Boundary terms in a cluster bound for the periodic Anderson model on the square lattice of coupled ladders at n = 2

Spin-½ electrons move on an infinite two-dimensional lattice with sites A and B in each cell. Each site i also has a second orbital, labelled i′. Each cell's bonds, with the far end's cell offset in brackets, are of three types:
  α (in ladders): A–B, with t = 1
  β (in ladders): A–A(0,1), B–B(0,1), with t = 1
  γ (between ladders): B–A(1,0), with t = 0.5
Each site has four bonds.

  H = −Σ_bonds t T_ij + Σ_sites [U₂ d_i′ + ε′ n_i′ − v T_ii′],

with T_ij = Σ_σ (c†_iσ c_jσ + h.c.), n_i = n_i↑ + n_i↓ and d_i = n_i↑ n_i↓. Here U₂ = 2, ε′ = −0.5 and v = 0.75. There are n = 2 electrons per site, or 4 per cell, and e is the ground-state energy per site.

Take the clusters I = A00 B00 A01 and II = B00 B01 A10, with sites numbered 1 to 3 in that order. Sites are named by position, so B10 is site B of cell (1,0). Which equalities between the means of equivalent operators raise their lower bound on e most, starting from equal weights?

Bounds are rounded outwards (lower ones down, upper ones up). Gaps and percentages come from the printed numbers.

Averaging a ground state over the lattice's symmetries keeps its energy and gives equivalent terms equal means. All sites are equivalent. So if a cluster operator h has the same total coefficient, for each type of term, as one cell of H − μ Σ (n_i + n_i′), then 2e − 4μ = ⟨h⟩, which is at least the lowest level λ of h over all sectors of particle number and Sᶻ. Each bound has its own best μ, and a cluster's means refer to a mixture of the lowest states of h with the right density. Cluster I has the bonds α 12, β 13. Cluster II has the bonds β 12, γ 13. Equal weights on all their symmetric copies give
  h on I = −0.25(T_11′ + T_22′ + T_33′) − (T_12 + T_13) + (2/3)(d_1′ + d_2′ + d_3′) − (1/6)(n_1′ + n_2′ + n_3′) − μ[(1/3)(n_1 + n_1′ + n_2 + n_2′ + n_3 + n_3′)],
  h on II = −0.25(T_11′ + T_22′ + T_33′) − T_12 − 0.5 T_13 + (2/3)(d_1′ + d_2′ + d_3′) − (1/6)(n_1′ + n_2′ + n_3′) − μ[(1/3)(n_1 + n_1′ + n_2 + n_2′ + n_3 + n_3′)],
and, adding the two λ, e ≥ −3.4707 at μ ≈ 0.00. The largest sector has 400 states. Some of the means that should agree are (uncertified)
  d_1′ in I 0.019, d_2′ in I 0.069, d_3′ in I 0.069, d_1′ in II 0.025, d_2′ in II 0.040, d_3′ in II 0.097;
  n_1′ in I 0.988, n_2′ in I 0.909, n_3′ in I 0.909, n_1′ in II 0.986, n_2′ in II 0.970, n_3′ in II 0.849;
  T_11′ in I 0.386, T_22′ in I 1.094, T_33′ in I 1.094, T_11′ in II 0.481, T_22′ in II 0.650, T_33′ in II 1.669;
  T_13 in I 1.371, T_12 in II 1.734;
  n_1 in I 1.005, n_2 in I 1.095, n_3 in I 1.095, n_1 in II 1.009, n_2 in II 1.044, n_3 in II 1.142.

Upper bounds come from trial states. Uncorrelated sites, filled at random so as to minimize just the on-site terms, have energy about −1.6224. A Hartree–Fock state in a doubled cell (local spins up to 0.36 per orbital, hardly any net spin) gives e ≤ −2.3549. Separate strips holding 3/4 of the bonds, in matrix-product states of bond dimension 120, give e ≤ −2.3510. A gap is the distance from a lower bound to −2.3549, relative to the energy −1.6224 + 2.3549 = 0.7325 gained over the uncorrelated sites.

If operators F and G are equivalent in the lattice, a multiple of F − G may be added to h, and the best one forces ⟨F⟩ = ⟨G⟩. We write S_i for the spin at i, X_ij = Σ_σ (c†_iσ c_jσ + h.c.) n_i,−σ, Y_ij = Σ_σ (c†_iσ c_jσ + h.c.)(n_i,−σ − n_j,−σ)² and S_ij = ½ c†_i σ c_j + h.c. (σ being the Pauli matrices). For the five types of operator whose means disagree most, among simple ones on up to three orbitals, imposing just the most violated relation gives
  Y_33′ in II − Y_11′ in I, with mean 1.317: e ≥ −3.3946;
  T_33′ in II − T_11′ in I, with mean 1.283: e ≥ −3.4012;
  n_1′ T_33′ in II − n_3′ T_11′ in II, with mean 1.237: e ≥ −3.4152;
  n_1 T_33′ in II − n_3 T_11′ in II, with mean 1.137: e ≥ −3.4254;
  n_2′ T_33′ in II − n_3′ T_22′ in II, with mean 1.068: e ≥ −3.4453.
Each step below makes such trials and keeps the best, reoptimizing all coefficients. An arrow is a translation, and ~ another symmetry.
step | F | G | their sites | ⟨F⟩, ⟨G⟩ before | both after | lower bound | its rise as a share of the starting gap
1 | Y_33′ in II | Y_11′ in I | A10 → A00 | 1.528, 0.211 | 0.357 | −3.3946 | 6.8%
2 | n_1′ T_33′ in I | n_2′ T_11′ in II | A00 A01 ~ B01 B00 | 1.129, 0.331 | 0.605 | −3.3716 | 2.1%
3 | Y_22′ in I | Y_33′ in II | B00 ~ A10 | 1.096, 0.307 | 0.415 | −3.3233 | 4.3%
4 | Y_33′ in I | Y_11′ in II | A01 ~ B00 | 0.883, 0.392 | 0.401 | −3.3142 | 0.8%
5 | n_3 T_23′ in II | n_2 T_2′3 in II | A10 B01 ~ B01 A10 | −0.182, −0.819 | −0.348 | −3.3105 | 0.3%
6 | T_1′3′ in I | T_1′2′ in II | A00 A01 ~ B00 B01 | −0.106, −0.726 | −0.537 | −3.3083 | 0.2%
7 | Y_12 in II | Y_13 in I | B00 B01 ~ A00 A01 | 1.366, 0.995 | 1.144 | −3.2953 | 1.2%
8 | T_22′ in II | T_11′ in I | B01 ~ A00 | 0.973, 0.554 | 0.637 | −3.2805 | 1.3%
9 | n_1 T_22′ in I | n_2 T_11′ in I | A00 B00 ~ B00 A00 | 0.904, 0.516 | 0.792 | −3.2788 | 0.2%
10 | T_33′ in II | T_22′ in II | A10 ~ B01 | 0.882, 0.655 | 0.720 | −3.2735 | 0.5%
11 | S_2′·S_1′2 in II | S_1′·S_13′ in I | B01 B00 ~ A00 A01 | 0.336, 0.089 | 0.052 | −3.2715 | 0.2%
12 | n_3 in II | n_1 in I | A10 → A00 | 1.212, 1.004 | 1.014 | −3.2699 | 0.1%
13 | T_22′ in I | T_11′ in II | B00 → B00 | 0.822, 0.639 | 0.730 | −3.2671 | 0.3%
14 | X_1′3 in II | X_3′1 in II | B00 A10 ~ A10 B00 | 0.175, 0.007 | 0.048 | −3.2645 | 0.2%
15 | n_1′ T_13′ in II | n_3′ T_1′3 in II | B00 A10 ~ A10 B00 | 0.043, −0.150 | 0.015 | −3.2629 | 0.1%

At step 2 the largest mismatch, 1.140 between n_3 T_23′ in II and n_2 T_2′3 in II, would have gained 0.0071, against 0.0230 for the one kept. Steps 1, 2, 3, 4, 5, 6, 7, 9, 11, 14 and 15 bring in operators that h did not contain. Rounded to three decimals, the final certificate, at μ = 0.121, adds to h
  0.211(Y_33′ in II − Y_11′ in I) + 0.025(n_1′ T_33′ in I − n_2′ T_11′ in II) + 0.132(Y_22′ in I − Y_33′ in II) + 0.138(Y_33′ in I − Y_11′ in II) + 0.023(n_3 T_23′ in II − n_2 T_2′3 in II) − 0.017(T_1′3′ in I − T_1′2′ in II) + 0.185(Y_12 in II − Y_13 in I) + 0.25(T_22′ in II − T_11′ in I) − 0.012(n_1 T_22′ in I − n_2 T_11′ in I) + 0.136(T_33′ in II − T_22′ in II) + 0.043(S_2′·S_1′2 in II − S_1′·S_13′ in I) + 0.041(n_3 in II − n_1 in I) + 0.062(T_22′ in I − T_11′ in II) + 0.089(X_1′3 in II − X_3′1 in II) + 0.031(n_1′ T_13′ in II − n_3′ T_1′3 in II).
With 0, 1, 2, … electrons the lowest levels are about 0.00, −1.59, −3.44, −3.77, −4.02, −4.137, −4.137, −4.137, −3.81, −3.32, −2.81, −1.05, 0.43 on I; 0.00, −1.21, −2.24, −2.52, −2.77, −2.873, −2.873, −2.872, −2.64, −2.18, −1.67, −0.59, 0.60 on II. The proved minima give e ≥ [−4.1369 − 2.8735 + 0.121 × 4]/2 = −3.2632. A separate certificate, not shown, has less rounded coefficients, and its own minima over all particle numbers give −3.2629.

Optimizing the weights of H's terms imposes 21 relations and gives −3.2669. Whole families (on any orbitals, primed or not), with P_ij = c†_i↑ c†_i↓ c_j↓ c_j↑ + h.c. and R_kij = c†_k↑ c†_k↓ (c_i↓ c_j↑ + c_j↓ c_i↑) + h.c., add to that:
family | more relations | lower bound | share of that gap closed
+ X_ij | 38 | −3.2320 | 3.8%
+ S_i·S_j | 14 | −3.2359 | 3.4%
+ n_k S_i·S_j | 42 | −3.2363 | 3.4%
+ d_k S_i·S_j | 42 | −3.2462 | 2.3%
+ P_ij | 14 | −3.2473 | 2.1%
+ d_k T_ij | 42 | −3.2493 | 1.9%
+ n_i n_j | 14 | −3.2520 | 1.6%
+ n_i d_j | 38 | −3.2529 | 1.5%
+ n_k n_i n_j | 14 | −3.2534 | 1.5%
+ Y_ij | 14 | −3.2538 | 1.4%
+ n_k T_ij | 42 | −3.2585 | 0.9%
+ d_i d_j | 14 | −3.2592 | 0.8%
+ T_ij | 8 | −3.2600 | 0.8%
+ d_i | 5 | −3.2613 | 0.6%
+ S_k·S_ij | 42 | −3.2620 | 0.5%
+ R_kij | 42 | −3.2638 | 0.3%
The first eight families' largest mismatches at the optimized weights are X_23′ in II −0.282 against X_32′ in II −0.490; S_2′·S_3 in I −0.137 against S_2·S_3′ in I −0.346; n_3 S_2·S_3′ in II −0.139 against n_2 S_2′·S_3 in II −0.351; d_3 S_1·S_1′ in I 0.0005 against d_1 S_2·S_2′ in II −0.061; P_13′ in I −0.00006 against P_1′3 in I −0.029; d_3 T_23′ in II −0.117 against d_2 T_2′3 in II −0.230; n_1 n_3′ in I 0.999 against n_1′ n_3 in I 0.968; n_2′ d_1 in I 0.258 against n_1′ d_2 in I 0.182.

Result: −3.2320 ≤ e ≤ −2.3549, a gap of 120%. The lower bound comes from adding the family X_ij, by a separate certificate that is not shown.